The second gap of the optical superlattice 5 cos 2x − 6 cos 4x − 6 cos 6x

An atom on the infinite line has H = −d²/dx² + V with V = 5 cos 2x − 6 cos 4x − 6 cos 6x, of period π, in recoil units. Bound the gap between bands 2 and 3.

Bounds are rounded outwards (lower ones down, upper ones up). Percentages, and bounds on the gap for this V, come from the printed numbers.

V is even, so by Floquet theory gap n lies between the levels aₙ and bₙ that grow out of cos nx and sin nx. Here they are a₂ and b₂, of period π. Subdividing the period proves V ≥ v = −7.88, against −17 from the amplitudes alone.

a₂ is the second level among 1, cos 2x, cos 4x, …, where
V × 1 = 5 cos 2x − 6 cos 4x − 6 cos 6x
V cos 2x = 2.5 − 3 cos 2x − 0.5 cos 4x − 3 cos 6x − 3 cos 8x
V cos 4x = −3 − 0.5 cos 2x + 2.5 cos 6x − 3 cos 8x − 3 cos 10x
V cos 6x = −3 − 3 cos 2x + 2.5 cos 4x + 2.5 cos 8x − 3 cos 10x − 3 cos 12x
Twice the mean of f(H − E)g, for f and g up to cos 6x, is the matrix

  [−2E, 5, −6, −6]
  [5, 1 − E, −0.5, −3]
  [−6, −0.5, 16 − E, 2.5]
  [−6, −3, 2.5, 36 − E]

At E = 2.81 its pivots in Gaussian elimination (exact in sign) are −5.62, 2.64, 6.68 and −0.397. As two are negative, min–max gives a₂ < 2.81. On the omitted waves H − E ≥ q² + v − E, where q ≥ 8 is the wave number. So the Schur complement is at least the matrix minus Σ uuᵀ/(q² + v − E), with u each wave's column of couplings. For the lower bound take E = 2.65:

omitted | u | denominator
cos 8x | (0, −3, −3, 2.5) | 64 − 7.88 − 2.65 = 53.47
cos 10x | (0, 0, −3, −3) | 100 − 7.88 − 2.65 = 89.47
cos 12x | (0, 0, 0, −3) | 144 − 7.88 − 2.65 = 133.47

The entries that change are
(2, 2): −1.65 − 9/53.47 ≈ −1.81832
(2, 3): −0.5 − 9/53.47 ≈ −0.66832
(2, 4): −3 + 7.5/53.47 ≈ −2.85973
(3, 3): 13.35 − 9/53.47 − 9/89.47 ≈ 13.08109
(3, 4): 2.5 + 7.5/53.47 − 9/89.47 ≈ 2.53967
(4, 4): 33.35 − 6.25/53.47 − 9/89.47 − 9/133.47 ≈ 33.06509

The pivots become −5.30, 2.90, 6.06 and 0.625. As only one is negative, a₂ ≥ 2.65.

b₂ is the lowest level among sin 2x, sin 4x, sin 6x, …, where
V sin 2x = 3 sin 2x + 5.5 sin 4x − 3 sin 6x − 3 sin 8x
V sin 4x = 5.5 sin 2x + 2.5 sin 6x − 3 sin 8x − 3 sin 10x
V sin 6x = −3 sin 2x + 2.5 sin 4x + 2.5 sin 8x − 3 sin 10x − 3 sin 12x
V sin 8x = −3 sin 2x − 3 sin 4x + 2.5 sin 6x + 2.5 sin 10x − 3 sin 12x − 3 sin 14x
Up to sin 8x the matrix is

  [7 − E, 5.5, −3, −3]
  [5.5, 16 − E, 2.5, −3]
  [−3, 2.5, 36 − E, 2.5]
  [−3, −3, 2.5, 64 − E]

At E = 3.93 its pivots are 3.07, 2.22, 1.16 and −13.0. As one is negative, b₂ < 3.93. For the lower bound take E = 3.91:

omitted | u | denominator
sin 10x | (0, −3, −3, 2.5) | 100 − 7.88 − 3.91 = 88.21
sin 12x | (0, 0, −3, −3) | 144 − 7.88 − 3.91 = 132.21
sin 14x | (0, 0, 0, −3) | 196 − 7.88 − 3.91 = 184.21

The entries that change are
(2, 2): 12.09 − 9/88.21 ≈ 11.98797
(2, 3): 2.5 − 9/88.21 ≈ 2.39797
(2, 4): −3 + 7.5/88.21 ≈ −2.91498
(3, 3): 32.09 − 9/88.21 − 9/132.21 ≈ 31.91990
(3, 4): 2.5 + 7.5/88.21 − 9/132.21 ≈ 2.51695
(4, 4): 60.09 − 6.25/88.21 − 9/132.21 − 9/184.21 ≈ 59.90222

The pivots become 3.09, 2.20, 1.77 and 9.29. As none is negative, b₂ ≥ 3.91.

So 1.1 ≤ b₂ − a₂ ≤ 1.28. With other numbers of waves in each sector:

waves | a₂ | b₂ | uncertainty/gap | time
2 | [1.8, 4.1] | [3.74, 4.40] | 240% | 2 ms
3 | [2.46, 3.36] | [3.912, 3.947] | 76% | 2 ms
4 | [2.65, 2.81] | [3.914, 3.927] | 14% | 2 ms
5 | [2.678, 2.689] | [3.9148, 3.9162] | 1.0% | 2 ms
6 | [2.6791, 2.6810] | [3.9148819, 3.9148861] | 0.15% | 2 ms
7 | [2.67921, 2.67934] | [3.9148820, 3.9148844] | 0.011% | 2 ms
8 | [2.6792218, 2.6792273] | [3.91488205, 3.91488236] | 0.00047% | 2 ms

The gap therefore lies in [1.23565475, 1.23566056]. Against b₂ ≈ 3.914882, the upper bound from four waves, 3.926321, is 0.011439 too high and the lower one, 3.914040, is 0.000842 too low. Using the smallest denominator throughout would leave it 0.001473 too low. Aronszajn's projection of V − v on the same waves leaves it 0.000472 too low.

Perturbatively, a₂ − b₂ is about twice the amplitude for scattering from wave number −2 to 2. Keeping only forward steps:
−2 → 0 → 2: 2.5×2.5/4 ≈ 1.56
−2 → 2: −3
Twice their sum is about −2.88, which is 2.33 times the true value.

Changing one amplitude:

amplitude of cos 6x | a₂ − b₂
6 | [−2.64, −2.63]
0 | [−2.05, −2.04]
−3 | [−1.62, −1.61]
−6 | [−1.24, −1.23]
−12 | [−0.694, −0.693]
−18 | [−0.415, −0.414]